Where are the electrons of Er¹⁰⁺?

The erbium ion Er¹⁰⁺ has 58 electrons and a fixed nucleus, with H = Σᵢ(−½∇ᵢ² − 68/rᵢ) + W (continuum, nonrelativistic, atomic units), where W sums 1/rᵢⱼ over 1653 pairs. Let n count the electrons within R of the nucleus. Bound ⟨n⟩ in an exact ground state, of energy E, for R = 0.03, 0.11, 0.31, 0.64 and 1.3 bohr.

Bounds are rounded outwards (lower ones down, upper ones up). The gap and percentages come from the printed numbers.

The Hartree–Fock determinant [Kr] 4d¹⁰ 4f¹⁰ 5s² ⁵I gives E ≤ −12469. So for any number t, a lower bound L on H + tn gives, in the ground state, t⟨n⟩ ≥ L − E ≥ L + 12469. Smearing the 58 electrons to Gaussians of width s lowers their repulsion, and their difference from a screening charge (charges q shaped like exp(−r²/a²)) has a positive Coulomb energy. Dropping that square gives Onsager's inequality W ≥ Σᵢu(rᵢ) − D, with u(r) = maxₛ[Σq erf(r/√(a² + s²))/r − 1/(√(2π)s)] and D = ΣΣqq′/√(π(a² + a′²)). That leaves independent electrons, whose lowest levels we add up. At t = 0, (q, a) = (1.8, 0.022), (6.8, 0.067), (17.5, 0.18), (31.2, 0.52) gives D ≤ 4548.62 (the unrounded sum of self-energies near 58.8, 275, 679, 747 and cross terms near 196, 196, 122, 699, 457, 1120). At a few radii, with one term for each Gaussian and the smeared electron's self-energy last, adding the terms as rounded:

r | best s | u(r) | screened charge 68 − ru
0.01 | 0.015 | 73 + 111 + 109 + 68 − 27 = 334 | 64.7
0.03 | 0.020 | 51 + 103 + 108 + 68 − 20 = 310 | 58.7
0.1 | 0.041 | 18.0 + 63.1 + 97.4 + 66.7 − 9.7 = 235.5 | 44.5
0.3 | 0.096 | 6.0 + 22.7 + 56.1 + 60.1 − 4.2 = 140.7 | 25.8
1 | 0.33 | 1.80 + 6.80 + 17.50 + 30.52 − 1.21 = 55.41 | 12.6
3 | 1.3 | 0.60 + 2.26 + 5.83 + 10.37 − 0.31 = 18.75 | 11.8

Lower bounds on the filled levels of −½∇² − 68/r + u are 1s² −1992.54, 2s² −330.94, 2p⁶ −317.67, 3s² −80.14, 3p⁶ −73.88, 3d¹⁰ −61.87, 4s² −21.50, 4p⁶ −18.89, 4d¹⁰ −14.09, 5s² −8.05, 4f¹⁰ −7.85, so E ≥ −8167.08 − 4548.62 ≥ −12716. That gap, 247 or 2.0% of the upper bound's size, gets divided by t, so t can't be small, while a large t distorts the atom.

The term tn is a barrier of radius R for t > 0, which bounds the count from below, and a well for t < 0, which bounds it from above. The screening is refitted each time. The table has the best t tried from a round series, and, if that gives information, a smaller and a larger one.

R | t | L | count
0.03 | 500 | −11763 | ≥ 1.4
0.03 | 1000 | −10914 | ≥ 1.5
0.03 | 2000 | −9605 | ≥ 1.4
0.03 | −500 | −13783 | ≤ 2.7
0.03 | −1000 | −14989 | ≤ 2.6
0.03 | −2000 | −18027 | ≤ 2.8
0.11 | 100 | −11725 | ≥ 7.4
0.11 | 200 | −10841 | ≥ 8.1
0.11 | 500 | −9087 | ≥ 6.7
0.11 | −70 | −13482 | ≤ 14.5
0.11 | −150 | −14448 | ≤ 13.2
0.11 | −300 | −16565 | ≤ 13.7
0.31 | 30 | −11897 | ≥ 19.0
0.31 | 70 | −10918 | ≥ 22.1
0.31 | 150 | −9650 | ≥ 18.7
0.31 | −20 | −13301 | ≤ 41.6
0.31 | −50 | −14274 | ≤ 36.1
0.31 | −100 | −16211 | ≤ 37.5
0.64 | 15 | −12078 | ≥ 26.0
0.64 | 30 | −11550 | ≥ 30.6
0.64 | 70 | −10369 | ≥ 30.0
0.64 | −100 | −18271 | ≤ 58.1 (no information)
0.64 | −200 | −24031 | ≤ 57.9
0.64 | −500 | −41391 | ≤ 57.9
1.3 | 15 | −11945 | ≥ 34.9
1.3 | 30 | −11308 | ≥ 38.7
1.3 | 70 | −10096 | ≥ 33.9
1.3 | −700 | −53310 | ≤ 58.4 (no information)

For the barrier of height 70 and radius 0.31, (q, a) = (1.9, 0.023), (7.6, 0.072), (11, 0.21), (36.9, 0.56) gives D ≤ 3802.07 and, per electron, the lower bounds 1s² −1958.39, 2s² −290.78, 2p⁶ −278.80, 3s² −48.74, 3p⁶ −41.62, 3d¹⁰ −27.57, 4s² −17.13, 4p⁶ −14.61, 4d¹⁰ −10.02, 4f¹² −8.27, so H + tn ≥ −7115.40 − 3802.07 ≥ −10918. Hence ⟨n⟩ ≥ (−10918 + 12469)/70 ≥ 22.1. Keeping the screening of t = 0 would give only 20.0.

For the well of depth 50 and radius 0.31, (q, a) = (1.7, 0.022), (6.2, 0.063), (25.1, 0.19), (24.7, 0.45) gives D ≤ 5384.33 and, per electron, the lower bounds 1s² −2016.72, 2s² −356.35, 2p⁶ −342.65, 3s² −104.66, 3p⁶ −98.94, 3d¹⁰ −87.89, 4s² −19.19, 4p⁶ −16.66, 4d¹⁰ −12.40, 4f¹² −11.87, so H + tn ≥ −8888.68 − 5384.33 ≥ −14274. Hence ⟨n⟩ ≤ (−14274 + 12469)/(−50) ≤ 36.1. Keeping the screening of t = 0 would give only 38.4.

Taking the best rows, and that the count lies between 0 and 58:

R | subshells with ⟨r⟩ < R | determinant's count | certified count | enclosed charge 68 − ⟨n⟩
0.03 | 1s | 2.0 | 1.5 to 2.6 | 65.4 to 66.5
0.11 | 1s 2s 2p | 10.4 | 8.1 to 13.2 | 54.8 to 59.9
0.31 | 1s 2s 2p 3s 3p 3d | 27.9 | 22.1 to 36.1 | 31.9 to 45.9
0.64 | 1s 2s 2p 3s 3p 3d 4s 4p 4d | 45.9 | 30.6 to 57.9 | 10.1 to 37.4
1.3 | 1s 2s 2p 3s 3p 3d 4s 4p 4d 4f 5s | 56.8 | 38.7 to 58.0 | 10.0 to 29.3

The intervals span 55%, 49%, 50%, 59% and 34% of the determinant's counts. On average at most 19.3 electrons lie beyond 1.3 bohr.